Is there a bond in the 9lσ state of BeLi⁶⁺?

An electron in ℝ³ has H = −½Δ − 4/r_A − 3/r_B in atomic units, with A and B fixed R apart. In ξ = (r_A+r_B)/R and η = (r_B−r_A)/R, the level that becomes 9l in the united atom, 9lσ, has axial angular momentum m = 0, no node in ξ and 8 nodes in η. With its energy E(R), does W = E + 12/R have a well, or dip under its limit at infinite R?

Bounds are rounded outwards (lower ones down, upper ones up), with distances after "good to" rounded up. The percentage and the limit on t come from the printed numbers, and are rounded down.

The levels 1sσ, 2pσ, … differ only in η nodes and never cross. At large R the first 8 go to A's n = 1 to 5 and B's n = 1 to 3, so 9lσ ends at −9/32 on B, with n = 4 and parabolic numbers n₁ = 0, n₂ = 3. There W ≈ −9/32 + 8/R − 24/R² − 416/(3R³) (uncertified), which repels at long range through the charges 4 and 2 of the fragments.

With E = −2p²/R², 2r_Ar_B(H−E) is the sum of X = −∂(ξ²−1)∂ + p²(ξ²−1) − 7Rξ on ξ > 1 and Y = −∂(1−η²)∂ + p²(1−η²) − Rη on |η| < 1. X's lowest eigenvalue α and Y's ninth β grow with p and cancel at the level, so 9lσ lies above a trial energy exactly when α + β > 0 there. On Laguerre and Legendre series, X and Y are diagonal plus a sum of squares. Dropping the squares beyond a cut gives exact floors under α and β, and zeroing the coefficients beyond it gives ceilings. At R = 39, cuts at N Laguerre and L Legendre terms give:
N | L | W ≥ | W ≤ | above −9/32?
2 | 10 | −1.527 | 0.005 | undecided
2 | 12 | −0.592 | −0.032 | undecided
2 | 14 | −0.370 | −0.063 | undecided
2 | 16 | −0.135 | −0.088 | yes
2 | 18 | −0.101 | −0.095 | yes
3 | 20 | −0.096 | −0.095 | yes

By the virial theorem the product RE falls as R grows, with slope −⟨−½Δ⟩. So a floor under E at R keeps W ≥ −9/32 inwards as far as (RE + 12)/(−9/32). From R = 120:
E(120) ≥ −0.317, so RW ≥ 120×(−0.317) + 12 = −26.04, good to 93.
E(93) ≥ −0.328, so RW ≥ 93×(−0.328) + 12 = −18.504, good to 66.
E(66) ≥ −0.348, so RW ≥ 66×(−0.348) + 12 = −10.968, good to 39.
E(39) ≥ −0.404, so RW ≥ 39×(−0.404) + 12 = −3.756, good to 14.
E(14) ≥ −0.436, so RW ≥ 14×(−0.436) + 12 = 5.896, which isn't negative.
These 5 steps (90 ms) prove W ≥ −9/32 for all R ≤ 120. They exclude neither a well above −9/32 nor one beyond 120. The 8/R alone would allow steps of 8/(9/32) ≈ 28.4; the first is 27, and the shortest but the last 25.

At R = 39, E ≤ −0.4031 lies at least 0.121 under −9/32, which is at least 39.3% of the repulsion 12/39. Multiplying both charges by t and dividing R by t multiplies E by t² and the repulsion by t³, so 9lσ would dip under its limit for t < 0.393.